Is the CCSD density matrix that of any state? HCAl with Al–C at 3.2 Å, (6e, 7o)

The model geometry is Cs, with these bond lengths in Å: Al–C 1.86; C–H 1.11. Angle: H–C–Al 136°. From there Al–C is set to 3.2 Å, the pieces moving rigidly. H is the Coulomb Hamiltonian of 6 electrons in the 7 natural orbitals of a ¹A′ CASSCF/cc-pVDZ solution, with 7 inner orbitals (6 a′, 1 a″) kept full. This finite model is defined by its integrals in double precision, and its lower bounds say nothing about the continuum.

Orbitals (Cs labels; main atomic weights; outer means beyond the valence shells):
1 (a′): σ(Al–C); Al 3s 82%, C 2s 12%
2 (a′): σ*(Al–C); C 2s 52%, C 2p 27%
3 (a′): σ(Al–C); C 2p 60%, Al 3p 39%
4 (a′): σ*(Al–C); Al 3p 57%, C 2p 39%
5 (a″): π(Al–C); Al 3p 53%, C 2p 40%
6 (a″): π*(Al–C); C 2p 55%, Al 3p 38%
7 (a′): outer

The determinant Φ with occupations |2220000⟩ lies at −280.0913 hartree. E is H's lowest singlet eigenvalue, in millihartree (mEh) from there, and −E will be called the correlation energy. Which positivity conditions do the CCSD moments break, and does that take the CCSD energy below E?

Energy bounds are rounded outwards (lower ones down, upper ones up), and the Hartree–Fock, MP2, CCSD and CCSD(T) energies towards E. The bounds' gaps, and the percentages that follow, come from the printed numbers.

⟨H⟩ is linear in the one- and two-electron density matrices (the moments), so its minimum under conditions that every state obeys is a lower bound, here certified in interval arithmetic. The minimizing moments are called the optimum. With annihilators a, occupations n = a†a and their total N, ⟨B†B⟩ ≥ 0 for any linear combination B of monomials aa (D), a†a† (Q) or a†a (G). For aaa (T1) or a†aa (T2), the three-electron terms cancel in ⟨B†B + BB†⟩ ≥ 0. The moments are spin-invariant, and obey the sum rules ⟨X(N − 6)⟩ = ⟨XS_z⟩ = 0 for X = 1 or a†a.

Full CI (260 ¹A′ functions) gives a state Ψ with the leading weights |2220000⟩ 0.799, |2202000⟩ 0.129, |1120110⟩ 0.013, |2020020⟩ 0.0078, |2020200⟩ 0.0059, |0220200⟩ 0.0057. Ψ proves E ≤ −104.650 and is numerically exact, so a lower bound's gap to that is its own slack. MP2, CCSD (iterated from the CISD amplitudes) and CCSD(T) are floating-point values for the same H, on the restricted Hartree–Fock solution that Φ relaxes to. Its HOMO–LUMO gap is 0.29 hartree. In mEh from Φ, it lies at −2.632, MP2 at −63.187, CCSD at −103.596 and CCSD(T) at −104.313.

The CCSD moments are symmetrized matrix elements between its left (Λ) and right states. They obey the sum rules and give its energy, but since the two states differ, squares need not be positive. Like the optima, they are uncertified. In this selection, n with no arrow counts both spins, and S is an orbital's spin.
rounded mean of | Ψ | CCSD | DQG+T1+T2 | DQG
n₁ | 1.944 | 1.945 | 1.944 | 1.923
n₂ | 1.924 | 1.927 | 1.923 | 1.904
n₃ | 1.709 | 1.712 | 1.708 | 1.669
n₄ | 0.286 | 0.285 | 0.287 | 0.304
n₅ | 0.064 | 0.061 | 0.066 | 0.104
n₆ | 0.061 | 0.059 | 0.061 | 0.077
n₇ | 0.012 | 0.012 | 0.013 | 0.018
a†₄↑a†₄↓a₃↓a₃↑ | −0.342 | −0.342 | −0.341 | −0.328
a†₆↑a†₆↓a₂↓a₂↑ | −0.095 | −0.094 | −0.096 | −0.111
a†₅↑a†₅↓a₁↓a₁↑ | −0.083 | −0.083 | −0.082 | −0.089
S₅·S₆ | −0.022 | −0.022 | −0.022 | −0.028
S₁·S₂ | −0.012 | −0.013 | −0.013 | −0.016

An eigenvalue is the least value of a condition's mean square over B with coefficients of norm 1. For the CCSD moments:
condition | eigenvalue | its operator B
D | −0.00078 | 0.57 a₅↓a₅↑ − 0.56 a₄↓a₄↑ + 0.51 a₆↓a₆↑ − 0.21 a₃↓a₃↑ + 0.19 a₇↓a₇↑ + …
Q | −0.00059 | 0.60 a†₃↑a†₃↓ − 0.46 a†₁↑a†₃↓ + 0.46 a†₁↓a†₃↑ − 0.36 a†₂↑a†₂↓ + 0.26 a†₄↑a†₄↓ + …
G | −0.00048 | 0.53 a†₂↑a₇↑ + 0.53 a†₂↓a₇↓ − 0.30 a†₃↑a₄↑ − 0.30 a†₃↓a₄↓ + 0.29 a†₁↑a₄↑ + …
T1 | −0.00048 | 0.67 a₇↑a₂↓a₂↑ − 0.41 a₇↑a₃↓a₃↑ − 0.30 a₇↑a₂↑a₁↓ + 0.24 a₇↑a₃↑a₂↓ + 0.22 a₇↑a₂↓a₁↑ + …
T2 | −0.0033 | 0.47 n₄↑a₃↑ + 0.46 n₄↓a₃↑ − 0.40 a†₃↓a₄↓a₄↑ − 0.20 n₃↓a₃↑ + 0.16 n₅↑a₁↑ + …

CCSD violates D, for example on orbitals 4 [σ*(Al–C)] and 5 [π(Al–C)]. For B = a₅↑a₄↑, B†B = n₄↑n₅↑ has the mean 0.00445 in Ψ, but −0.00005 in CCSD.

CCSD violates Q, for example on orbitals 1, 3 [σ(Al–C)]. For B = a†₁↑a†₃↑, B†B = (1−n₁↑)(1−n₃↑) = 1 − n₁↑ − n₃↑ + n₁↑n₃↑ has the mean 0.00412 in Ψ, but −0.00005 in CCSD.

CCSD violates G, for example on orbitals 1, 3 [σ(Al–C)], 5 [π(Al–C)] and 6 [π*(Al–C)]. Take B₁ = a†₁↑a₆↓, B₂ = a†₃↑a₅↓ and B₃ = a†₃↑a₆↓.
rounded mean of | Ψ | CCSD
B₁†B₁ = (1−n₁↑)n₆↓ = n₆↓ − n₁↑n₆↓ | 0.012271 | 0.011540
B₂†B₂ = (1−n₃↑)n₅↓ = n₅↓ − n₃↑n₅↓ | 0.006838 | 0.001721
B₃†B₃ = (1−n₃↑)n₆↓ = n₆↓ − n₃↑n₆↓ | 0.006172 | 0.001421
B₁†B₂ = a†₆↓a₁↑a†₃↑a₅↓ = −a†₃↑a†₆↓a₅↓a₁↑ | 0.002509 | 0.002285
B₁†B₃ = −n₆↓a†₃↑a₁↑ | 0.003902 | 0.003972
B₂†B₃ = (1 − n₃↑)a†₅↓a₆↓ | 0.000463 | 0.000435
For B = 2B₁ − B₂ − 5B₃, the last column gives ⟨B†B⟩ = 4×0.011540 + 0.001721 + 25×0.001421 − 4×0.002285 − 20×0.003972 + 10×0.000435 = −0.000824, against 0.126776 in Ψ.

CCSD violates T1, for example on orbitals 1 [σ(Al–C)], 2 [σ*(Al–C)], 3 [σ(Al–C)] and 7 [outer]. Take B₁ = a₇↑a₃↑a₁↑ and B₂ = a₇↑a₃↑a₂↑ (braces are anticommutators).
rounded mean of | Ψ | CCSD
{B₁†, B₁} = n₁↑n₃↑n₇↑ + (1−n₁↑)(1−n₃↑)(1−n₇↑) = 1 − n₁↑ − n₃↑ − n₇↑ + n₁↑n₃↑ + n₁↑n₇↑ + n₃↑n₇↑ | 0.007652 | 0.004172
{B₂†, B₂} = n₂↑n₃↑n₇↑ + (1−n₂↑)(1−n₃↑)(1−n₇↑) | 0.005414 | 0.000627
{B₁†, B₂} = [n₃↑n₇↑ − (1−n₃↑)(1−n₇↑)]a†₁↑a₂↑ = −(1 − n₃↑ − n₇↑)a†₁↑a₂↑ | −0.001488 | −0.001646
In the last column the cross term's size exceeds the Cauchy–Schwarz limit √(0.004172×0.000627) = 0.001617. For B = 2B₁ + 5B₂, ⟨B†B + BB†⟩ = 4×0.004172 + 25×0.000627 − 20×0.001646 = −0.000557, against 0.136198 in Ψ.

The lower bounds L are:
conditions | L | gap over −E | seconds
DQ | −1204.720 | 1051% | 0.1
DQG | −116.058 | 11% | 0.2
DQG+T1 | −108.239 | 3.4% | 0.4
DQG+T1+T2 | −104.853 | 0.19% | 2.5
Each comes with an identity ⟨H⟩ − L = a sum of squares, which holds for any moments that obey the sum rules. Split by condition, the certificates found give, in mEh:
certificate | moments | D | Q | G | T1 | T2 | rounding | ⟨H⟩ − L
DQ | Ψ | 1067.620 | 32.449 | – | – | – | 0.001 | 1100.070
DQ | CCSD | 1069.011 | 32.113 | – | – | – | 0.000 | 1101.124
DQG | Ψ | 2.394 | 1.491 | 7.523 | – | – | 0.000 | 11.408
DQG | CCSD | 2.459 | 1.678 | 8.325 | – | – | 0.000 | 12.462
DQG+T1 | Ψ | 0.434 | 0.078 | 1.827 | 1.249 | – | 0.001 | 3.589
DQG+T1 | CCSD | 0.604 | 0.128 | 2.431 | 1.479 | – | 0.001 | 4.643
DQG+T1+T2 | Ψ | 0.007 | 0.005 | 0.031 | 0.017 | 0.141 | 0.002 | 0.203
DQG+T1+T2 | CCSD | 0.129 | 0.022 | 0.154 | 0.050 | 0.902 | 0.000 | 1.257

CCSD is at least 1.054 mEh above E (about 1.0% of −E), although no state has its moments. CCSD(T) is at least 0.337 mEh above E (about 0.32% of −E). MP2 is at least 41.463 mEh above E (about 40% of −E).